Bottom of the lowest band, from local energies, in an orthorhombic lattice with space group P222₁

A particle in the infinite continuum has H = −∇² + V, where

V = −0.8 C₁ + C₂ − C₃ − C₄
C₁ = cos x
C₂ = cos y
C₃ = sin x cos z
C₄ = sin y sin z

The coordinates are the phases bᵢ·r of the cell's reciprocal basis, so ∇² = ∂x² + 1.5∂y² + 2∂z², with energies in units of ħ²b₁²/2m. Reciprocal vectors G = (h, j, l) have integer entries, and |G|² = h² + 1.5j² + 2l². Bound the least energy E₀, which is measured from V's mean.

Bounds are rounded outwards (lower ones down, upper ones up). Percentages come from the printed numbers.

Term by term V ≥ −(0.8×1 + 1×1 + 1×1 + 1×1) = −3.8, and subdividing the cell proves V ≥ v = −2.3. To improve on E₀ ≥ −2.3, write H = (∇ + ∇S)†·(∇ + ∇S) + ε, with S real and periodic. Here ε = V + ∇²S − |∇S|² is the local energy of exp(−S). The first term is nonnegative and annihilates exp(−S), so min ε ≤ E₀ ≤ max ε (Barta).

Build S from C₁, C₂, C₃ and C₄. Each symmetrized wave C below has −∇²C = tC, so its coefficient in ∇Cᵢ·∇Cⱼ is that in CᵢCⱼ times (tᵢ + tⱼ − t)/2.

wave | t | size at most
C₁ | 1 | 1
C₂ | 1.5 | 1
C₃ | 3 | 1
C₄ | 3.5 | 1
C₅ = cos x cos y | 2.5 | 1
C₆ = cos 2x | 4 | 1
C₇ = cos x sin y sin z | 4.5 | 1
C₈ = sin x cos y cos z | 4.5 | 1
C₉ = sin 2x cos z | 6 | 1
C₁₀ = cos 2y | 6 | 1
C₁₁ = sin 2y sin z | 8 | 1
C₁₂ = cos 2z | 8 | 1
C₁₃ = sin x sin y sin 2z | 10.5 | 1
C₁₄ = cos 2x cos 2z | 12 | 1
C₁₅ = cos 2y cos 2z | 14 | 1

C₁² = 1/2 + (1/2) C₆, so |∇C₁|² = 1/2 − (1/2) C₆
C₁C₂ = C₅, so ∇C₁·∇C₂ = 0
C₁C₃ = (1/2) C₉, so ∇C₁·∇C₃ = −(1/2) C₉
C₁C₄ = C₇, so ∇C₁·∇C₄ = 0
C₂² = 1/2 + (1/2) C₁₀, so |∇C₂|² = 3/4 − (3/4) C₁₀
C₂C₃ = C₈, so ∇C₂·∇C₃ = 0
C₂C₄ = (1/2) C₁₁, so ∇C₂·∇C₄ = −(3/4) C₁₁
C₃² = 1/4 − (1/4) C₆ + (1/4) C₁₂ − (1/4) C₁₄, so |∇C₃|² = 3/4 − (1/4) C₆ − (1/4) C₁₂ + (3/4) C₁₄
C₃C₄ = (1/2) C₁₃, so ∇C₃·∇C₄ = −C₁₃
C₄² = 1/4 − (1/4) C₁₀ − (1/4) C₁₂ + (1/4) C₁₅, so |∇C₄|² = 7/8 − (1/8) C₁₀ + (1/8) C₁₂ − (7/8) C₁₅

For S = s₁C₁ + s₂C₂ + s₃C₃ + s₄C₄, ε has mean −0.5 s₁² − 0.75 s₂² − 0.75 s₃² − 0.875 s₄², and its terms include C₁ times −0.8 − s₁, C₂ times 1 − 1.5 s₂, C₃ times −1 − 3 s₃ and C₄ times −1 − 3.5 s₄.

The coefficients −0.8, 2/3, −1/3 and −2/7 would make ∇²S cancel V. Tuned for a term-by-term estimate, S = −0.34 C₁ + 0.36 C₂ − 0.33 C₃ − 0.28 C₄ gives
ε = −0.305275 − 0.46 C₁ + 0.46 C₂ − 0.01 C₃ − 0.02 C₄ + 0.085025 C₆ + 0.1122 C₉ + 0.107 C₁₀ − 0.1512 C₁₁ + 0.017425 C₁₂ + 0.1848 C₁₃ − 0.081675 C₁₄ + 0.0686 C₁₅.
The waves add up to at most 1.7580 in size, so E₀ ≥ −2.064.

Tuned for the true minimum, S = −0.42 C₁ + 0.4 C₂ − 0.26 C₃ − 0.22 C₄ gives
ε = −0.30125 − 0.38 C₁ + 0.4 C₂ − 0.22 C₃ − 0.23 C₄ + 0.1051 C₆ + 0.1092 C₉ + 0.12605 C₁₀ − 0.132 C₁₁ + 0.01085 C₁₂ + 0.1144 C₁₃ − 0.0507 C₁₄ + 0.04235 C₁₅.
Subdivision proves −0.952 ≤ ε ≤ 0.85 everywhere.

Since min ε is concave in S, it can be maximized numerically, and then proved by subdivision. The listed waves join S in order of their terms' sizes in the last ε above. The shortfall is measured from the upper end of −0.6703 ≤ E₀ ≤ −0.6702, which Ritz's method and a Schur complement give in 545 fully symmetric functions (the ground state is positive, so it has that symmetry).

waves in S | rounded coefficients of C₁, C₂, C₃, C₄ | E₀ ≥ | relative shortfall | time
C₁, C₂, C₃ and C₄ | −0.42, 0.41, −0.25, −0.22 | −0.950 | 42% | 90 ms
+ C₁₀, C₁₁ | −0.43, 0.52, −0.25, −0.24 | −0.869 | 30% | 0.2 s
+ C₆, C₉, C₁₃ | −0.57, 0.52, −0.27, −0.24 | −0.812 | 21% | 0.5 s
+ C₅, C₇, C₈, C₁₂, C₁₄, C₁₅ | −0.59, 0.53, −0.30, −0.26 | −0.738 | 10% | 0.99 s
+ 15 more from the previous row's ε | −0.65, 0.57, −0.32, −0.27 | −0.695 | 3.7% | 0.95 s

Add one wave to C₁, C₂, C₃ and C₄ and optimize again, for six of the eleven others. C₆ with a rounded coefficient of 0.022 gives E₀ ≥ −0.916 (removing 12% of the shortfall), C₁₀ with 0.014 gives −0.922 (10%), C₁₁ with −0.0080 gives −0.940 (3.6%) and C₁₃ with 0.0079 gives −0.912 (14%). C₉ and C₁₄ each remove little or nothing.

Second-order perturbation theory gives −0.8²×(1/2)/1 − 1²×(1/2)/1.5 − 1²×(1/4)/3 − 1²×(1/4)/3.5 ≈ −0.8081, which is provably too low, by about 21% of |E₀|.